Casimir bounds for Fe₁₀ as a trivalent cage of 2 triangles, 2 quadrilaterals, 2 pentagons and 1 hexagon

All 10 sites are Fe³⁺ (s = 5/2). H = Σ J Sᵢ·Sⱼ over 15 bonds (model values, cm⁻¹):
J = 60 on 1–2, 1–9, 2–3, 3–4, 4–10, 9–10
J = 20 on 1–8, 2–7, 3–5, 4–5, 5–6, 6–7, 6–10, 7–8, 8–9
Bound E₀, the lowest of its 6.0×10⁷ energies, by splitting H into solvable pieces.

Bounds, including those in the coupled state's steps, are rounded outwards (lower ones down, upper ones up). Gaps, the slack and its shares come from the printed numbers.

If H is a sum of pieces, E₀ is at least the sum of their lowest eigenvalues. S(A) sums the spins on the sites A, so S(A)² = Σ s(s+1) + 2Σ Sᵢ·Sⱼ. Two such spins of sizes a and b, coupled to c (written a ⊗ b → c), have S(A)·S(B) = [c(c+1) − a(a+1) − b(b+1)]/2. Images are under (1 4)(2 10)(3 9)(5 8)(6 7).

Minimizing each bond, E₀ ≥ −6×60×(5/2)×(5/2 + 1) − 9×20×(5/2)×(5/2 + 1) = −4725. That would need S₁·S(2,8,9) = −3×8.75 = −26.25, below its minimum −21.25.

A star is a site with some of its neighbours. A linear program shares the couplings among stars:
  20 S₁·S(2,8,9) ≥ −20×(5/2)×(15/2 + 1) = −425; likewise S₄·S(3,5,10)
  20 S₃·S(2,4,5) ≥ −20×(5/2)×(15/2 + 1) = −425; likewise S₉·S(1,8,10)
  10 S₆·S(5,7,10) ≥ −10×(5/2)×(15/2 + 1) = −212.5; likewise S₇·S(2,6,8)
  10 S₁·S(2,9) ≥ −10×(5/2)×(5 + 1) = −150; likewise S₄·S(3,10)
  30 S₂·S(1,3) ≥ −30×(5/2)×(5 + 1) = −450; likewise S₁₀·S(4,9)
  10 S₃·S(2,4) ≥ −10×(5/2)×(5 + 1) = −150; likewise S₉·S(1,10)
  10 S₆·S(5,10) ≥ −10×(5/2)×(5 + 1) = −150; likewise S₇·S(2,8)
Pairs in several pieces get their full J: 30 + 20 + 10 = 60 on 1–2, 2–3; 2×20 + 2×10 = 60 on 1–9; 2×10 = 20 on 2–7, 5–6, 6–7 (and pairs equivalent by symmetry). So E₀ ≥ −2×425 − 2×425 − 2×212.5 − 2×150 − 2×450 − 2×150 − 2×150 = −3925. No weights do better: ⟨Sᵢ·Sⱼ⟩ = −7.5 on 1–2, 1–9, 2–3, 3–4, 4–10, 9–10; −6.25 on 1–8, 2–7, 3–5, 4–5, 6–7, 6–10, 8–9; −8.75 on 5–6, 7–8 obeys all such inequalities at this energy. But it makes S(1,8,9)² = 26.25 + 2×(−2×6.25 − 7.5) = −13.75, below its minimum 0.75.

Adding triangles:
  10 S₆·S(5,7,10) ≥ −10×(5/2)×(15/2 + 1) = −212.5; likewise S₇·S(2,6,8)
  20 S₁·S(2,9) ≥ −20×(5/2)×(5 + 1) = −300; likewise S₄·S(3,10)
  10 S(1,8,9)² ≥ 10×(1/2)×(3/2) = 7.5; likewise S(3,4,5)²
  40 S₂·S(1,3) ≥ −40×(5/2)×(5 + 1) = −600; likewise S₁₀·S(4,9)
  20 S₃·S(2,4) ≥ −20×(5/2)×(5 + 1) = −300; likewise S₉·S(1,10)
  10 S₆·S(5,10) ≥ −10×(5/2)×(5 + 1) = −150; likewise S₇·S(2,8)
Pairs in several pieces get their full J: 40 + 20 = 60 on 1–2, 2–3; 3×20 = 60 on 1–9; 2×10 = 20 on 2–7, 5–6, 6–7 (and pairs equivalent by symmetry). Subtract the squares' s(s+1) terms, 60×8.75 = 525. So E₀ ≥ −2×212.5 − 2×300 + 2×7.5 − 2×600 − 2×300 − 2×150 − 525 = −3635. Bicliques such as S(1,7)·S(2,8) gain nothing.

Any state's mean energy bounds E₀ from above. A collinear state with 2, 4, 6, 8, 9 down frustrates 3–5, 8–9 and gives −6×375 − 7×125 + 2×125 = −2875. In a coupled state Sᵢ acts as gᵢS(A) (projection theorem), with g = 1 at first. Joining A to B adds the energy K times the product S(A)·S(B), where K = Σ J gᵢgⱼ over the bonds between them:
  Align S(2,8,9) to 15/2: g = 1/3, inner bonds 20×6.25 = 125.
  Align S(3,5,10) to 15/2: g = 1/3, inner bonds 20×6.25 = 125.
  S(3,5,10) with S₄, 15/2 ⊗ 5/2 → 5: product (30 − 63.75 − 8.75)/2 = −21.25, K = 2×60×(1/3) + 20×(1/3) = 140/3, energy −2975/3; g scales by (63.75 − 21.25)/30 = 17/12 and −5/12.
  S(3,4,5,10) with S₇, 5 ⊗ 5/2 → 15/2: product (63.75 − 30 − 8.75)/2 = 12.5, K = 0, energy 0; g scales by (30 + 12.5)/63.75 = 2/3 and 1/3.
  S(3,4,5,7,10) with S₆, 15/2 ⊗ 5/2 → 5: product (30 − 63.75 − 8.75)/2 = −21.25, K = 2×20×(17/54) + 20×(1/3) = 520/27, energy −11050/27; g scales by (63.75 − 21.25)/30 = 17/12 and −5/12.
  S₁ with S(3…7,10), 5/2 ⊗ 5 → 15/2: product (63.75 − 8.75 − 30)/2 = 12.5, K = 0, energy 0; g scales by (8.75 + 12.5)/63.75 = 1/3 and 2/3.
  S(1,3…7,10) with S(2,8,9), 15/2 ⊗ 15/2 → 0: product (0 − 63.75 − 63.75)/2 = −63.75, K = 2×60×(1/3)×(1/3) + 20×(1/3)×(1/3) + 2×60×(289/972)×(1/3) + 2×20×(17/54)×(1/3) = 7690/243, energy < −2017.4.
So E₀ ≤ 2×125 − 2975/3 − 11050/27 − 2017.4 < −3168.3, with S = 0.

method | certified E₀ | relative gap to −3291.8
15 bonds | ≥ −4725.0 | 44%
+ 40 stars | ≥ −3925.0 | 19%
+ 2 triangles | ≥ −3635.0 | 10%
+ 2 bicliques | ≥ −3635.0 | 10%
+ mixtures of S(A)², S(B)², S(A)·S(B) (1 s) | ≥ −3425.1 | 4.0%
SDP, ⟨O†O⟩ ≥ 0 for O linear in the spins (25 moments, <0.1 s) | ≥ −4025.1 | 22%
SDP, O quadratic (560 moments, 0.5 s) | ≥ −3301.4 | 0.29%
collinear | ≤ −2875.0 | 13%
coupled | ≤ −3168.3 | 3.8%
matrix-product state (80 multiplets kept, S = 0, 2 s) | ≤ −3291.8 | 0

Uncertified ⟨Sᵢ·Sⱼ⟩, averaged over images, in the matrix-product state (coupled state in brackets): −7.00 (−7.08) on 1–2, −6.00 (−7.08) on 1–8, −7.22 (−7.08) on 1–9, −7.30 (−6.32) on 2–3, −5.96 (−6.69) on 2–7, 5.23 (6.25) on 3–5, −7.66 (−6.69) on 5–6, −6.65 (−7.08) on 6–7. The last split's slack, −3291.8 + 3635 = 343.2, divides among its pieces by how far their means in that state (from unrounded correlations) exceed their minima:
piece | mean | minimum | share with images
10 S(1,8,9)² | 103 | 7.5 | 56%
40 S₂·S(1,3) | −572 | −600 | 16%
20 S₁·S(2,9) | −284.6 | −300 | 9%
10 S₆·S(5,10) | −136 | −150 | 8%
10 S₆·S(5,7,10) | −202.6 | −212.5 | 6%
20 S₃·S(2,4) | −290.5 | −300 | 6%
Rounding makes the shares total 101%.